Lattice gas on the quartz net, with a hard core, V₂, V₃ and V₄

The infinite quartz net has sites (1,0,0), (0,1,1), (1,1,2), repeated with periods (2,0,0), (0,2,0) and (0,0,3), with metric R² = 2x² + 2xy + 2y² + z². Each site has an occupation n = 0 or 1, and H = Σ V nᵢnⱼ, counting each pair once, with couplings labelled by symmetry class. No two particles may form a pair of class 1.

class | R² | example | pairs per site
1 | 3 | (1,0,0) to (0,1,1) | 2
2 | 6 | (1,0,0) to (1,1,2) | 2
3 | 7 | (−1,0,0) to (0,1,1) | 2
4 | 8 | (1,0,0) to (1,2,0), ends share 1 class-1 neighbour | 2

Bound the least energy per site E₀ at each density θ from 0 to close packing, for (V₂, V₃, V₄) = (8, 3, −3), (6, −2, −1), (3, 3, 1) and (10, 2, 5).

With spatial averages θ = ⟨n⟩ and P = ⟨nᵢnⱼ⟩, the energy per site is E = 2V₂P₂ + 2V₃P₃ + 2V₄P₄. An inequality that holds in every state of a small cluster can be averaged over all the cluster's symmetry images. That makes it a linear constraint on these moments in any configuration, periodic or not. Below, a, b, c, … are the values on a cluster's sites, in order, and brackets give the classes of their pairs. Coexisting domains of two structures attain the chord between their points (θ, E). Kanamori's method proves a chord to be E₀ by writing E minus the chord as a sum of nonnegative terms.

For (8, 3, −3), E = 16P₂ + 6P₃ − 6P₄. A search of periodic cells suggests these structures, with moments (θ, P₂, P₃, P₄):
I: the empty lattice; (0, 0, 0, 0); E = 0
II: particles only where x ≡ 0 mod 2 (3-site cell, space group C222); (1/3, 0, 0, 1/3); E = −2
III: particles only where z ≡ 0 mod 2 (6-site cell, space group P6₄22); (1/2, 1/2, 0, 1/2); E = 5

On the pair a (1,0,0), b (1,2,0) [in class 4], L₁ = ⟨b(1−a)⟩ = θ − P₄ ≥ 0.
Chord I–II is exact, as E + 6θ = 6L₁ + 16P₂ + 6P₃ ≥ 0.
On the right triangle a (1,0,0), b (0,1,1), c (1,1,2) [ab, bc excluded; ac in class 2], the integer N = a+b+c has ⟨N⟩ = 3θ and ⟨N²⟩ = 3θ + 2P₂, so (N−1)(N−2) ≥ 0 gives L₂ = 1 − 3θ + P₂ ≥ 0.
Chord II–III is exact, as E − (42θ − 16) = 6L₁ + 16L₂ + 6P₃ ≥ 0.
On (1,0,0), (0,1,1) [excluded], L₃ = ⟨(1−a)(1−b)⟩ = 1 − 2θ ≥ 0.
Also 1/2 − θ = (1/2)L₃, so III is close-packed.

So at chemical potential μ the ground state has θ = 1/3 for −6 < μ < 42. A linear program at fixed θ also bounds E₀, starting from the range that the one-site moment leaves each term alone (Fréchet's inequalities). The table gives its bound at the θ of II and III as larger clusters are admitted, and the worst gap there, relative to |E| = 5 of III.

θ | 1/3 | 1/2 | gap
each term alone (Fréchet) | −2 | −3 | 160%
plus L on ≤ 2 sites | −2 | −3 | 160%
plus L on ≤ 3 sites | −2 | 5 | 0

For (6, −2, −1), E = 12P₂ − 4P₃ − 2P₄. The candidates are:
I: θ = 0, E = 0
IV: particles only where x − y ≡ 0 mod 3 (9-site cell, space group P6₂22); (1/3, 0, 1/3, 0); E = −4/3
III: θ = 1/2, E = 5

On (1,0,0), (1,2,0), (0,1,1) [ac excluded; bc in 3; ab in 4], (a−b+c)(a−b+c−1) ≥ 0 gives L₄ = θ − P₃ − P₄ ≥ 0.
Chord I–IV is exact, as E + 4θ = 4L₄ + 12P₂ + 2P₄ ≥ 0.
On (1,0,0), (0,1,1), (1,−1,2) [ab excluded; ac in 2; bc in 3], (a+b−c)(a+b−c−1) ≥ 0 gives L₅ = θ − P₂ − P₃ ≥ 0.
Chord IV–III is exact, as E − (38θ − 14) = 14L₂ + 2L₄ + 2L₅ ≥ 0.
So θ = 1/3 for −4 < μ < 38. At θ = 1/2 the linear program's bound, with Fréchet's inequalities always kept, drops from 5 to −2 without L₂ and 4 without L₅. No other single L matters there.

For (3, 3, 1), E = 6P₂ + 6P₃ + 2P₄. The candidates are:
I: θ = 0, E = 0
V: particles only at (1,0,0), (4,−1,1), (4,1,1), (4,3,1), (1,3,2), with periods (0,0,3), (6,0,0), (0,6,0) (27-site cell, space group C222); (5/27, 0, 0, 0); E = 0
VI: particles only where 3x + 2y ≡ 1 mod 6 (9-site cell, space group P2); (2/9, 0, 0, 1/18); E = 1/9
II: θ = 1/3, E = 2/3
III: θ = 1/2, E = 4

Chord I–V is exact, as E = 6P₂ + 6P₃ + 2P₄ ≥ 0.
On a cluster of 15 sites, optimized weights (not listed), checked on all 1,381 allowed states, give L₆ = 5 − 27θ + 18P₂ + 21P₃ + 18P₄ ≥ 0.
Chord V–VI is exact, as E − (3θ − 5/9) = (1/9)L₆ + 4P₂ + (11/3)P₃ ≥ 0.
On a (1,0,0), b (1,2,0), c (0,1,1), d (2,1,1), e (1,1,2) [ac, bd, ce, de excluded; ae, be in 2; ad, bc in 3; ab, cd in 4], N = a+b+c+d+e has ⟨N⟩ = 5θ and ⟨N²⟩ = 5θ + 4P₂ + 4P₃ + 4P₄, so (N−1)(N−2) ≥ 0 gives L₇ = 1 − 5θ + 2P₂ + 2P₃ + 2P₄ ≥ 0.
Chord VI–II is exact, as E − (5θ − 1) = L₇ + 4P₂ + 4P₃ ≥ 0.
On the tetrahedron a (1,1,−1), b (1,0,0), c (1,2,0), d (0,1,1) [ab, ac, bd excluded; ad in 2; cd in 3; bc in 4], N = a+b+c+d has ⟨N⟩ = 4θ and ⟨N²⟩ = 4θ + 2P₂ + 2P₃ + 2P₄, so (N−1)(N−2) ≥ 0 gives L₈ = 1 − 4θ + P₂ + P₃ + P₄ ≥ 0.
Chord II–III is exact, as E − (20θ − 6) = 4L₂ + 2L₈ + 4P₃ ≥ 0.
So θ = 5/27 for 0 < μ < 3, θ = 2/9 for 3 < μ < 5 and θ = 1/3 for 5 < μ < 20. At θ = 1/2 the linear program's bound drops from 4 to 7/2 without L₈. No other single L matters there.

For (10, 2, 5), E = 20P₂ + 4P₃ + 10P₄. The candidates are:
I: θ = 0, E = 0
V: θ = 5/27, E = 0
VII: particles only at (−1,0,0), (1,0,0), (2,1,1), (2,3,1), (3,−1,2), (−1,3,2), with periods (0,0,3), (6,0,0), (0,6,0) (27-site cell, space group P3₂21); (2/9, 0, 1/18, 0); E = 2/9
IV: θ = 1/3, E = 4/3
III: θ = 1/2, E = 15

Chord I–V is exact, as E = 20P₂ + 4P₃ + 10P₄ ≥ 0.
On a cluster of 15 sites, optimized weights (not listed), checked on all 1,381 allowed states, give L₉ = 5 − 27θ + 18P₂ + 18P₃ + 21P₄ ≥ 0.
Chord V–VII is exact, as E − (6θ − 10/9) = (2/9)L₉ + 16P₂ + (16/3)P₄ ≥ 0.
Chord VII–IV is exact, as E − (10θ − 2) = 2L₇ + 16P₂ + 6P₄ ≥ 0.
Chord IV–III is exact, as E − (82θ − 26) = 16L₂ + 6L₅ + 10L₈ ≥ 0.
So θ = 5/27 for 0 < μ < 6, θ = 2/9 for 6 < μ < 10 and θ = 1/3 for 10 < μ < 82. At θ = 1/2 the linear program's bound drops from 15 to 12 without L₅ and 25/2 without L₈. No other single L matters there.

The searches whose results were kept took 2 s.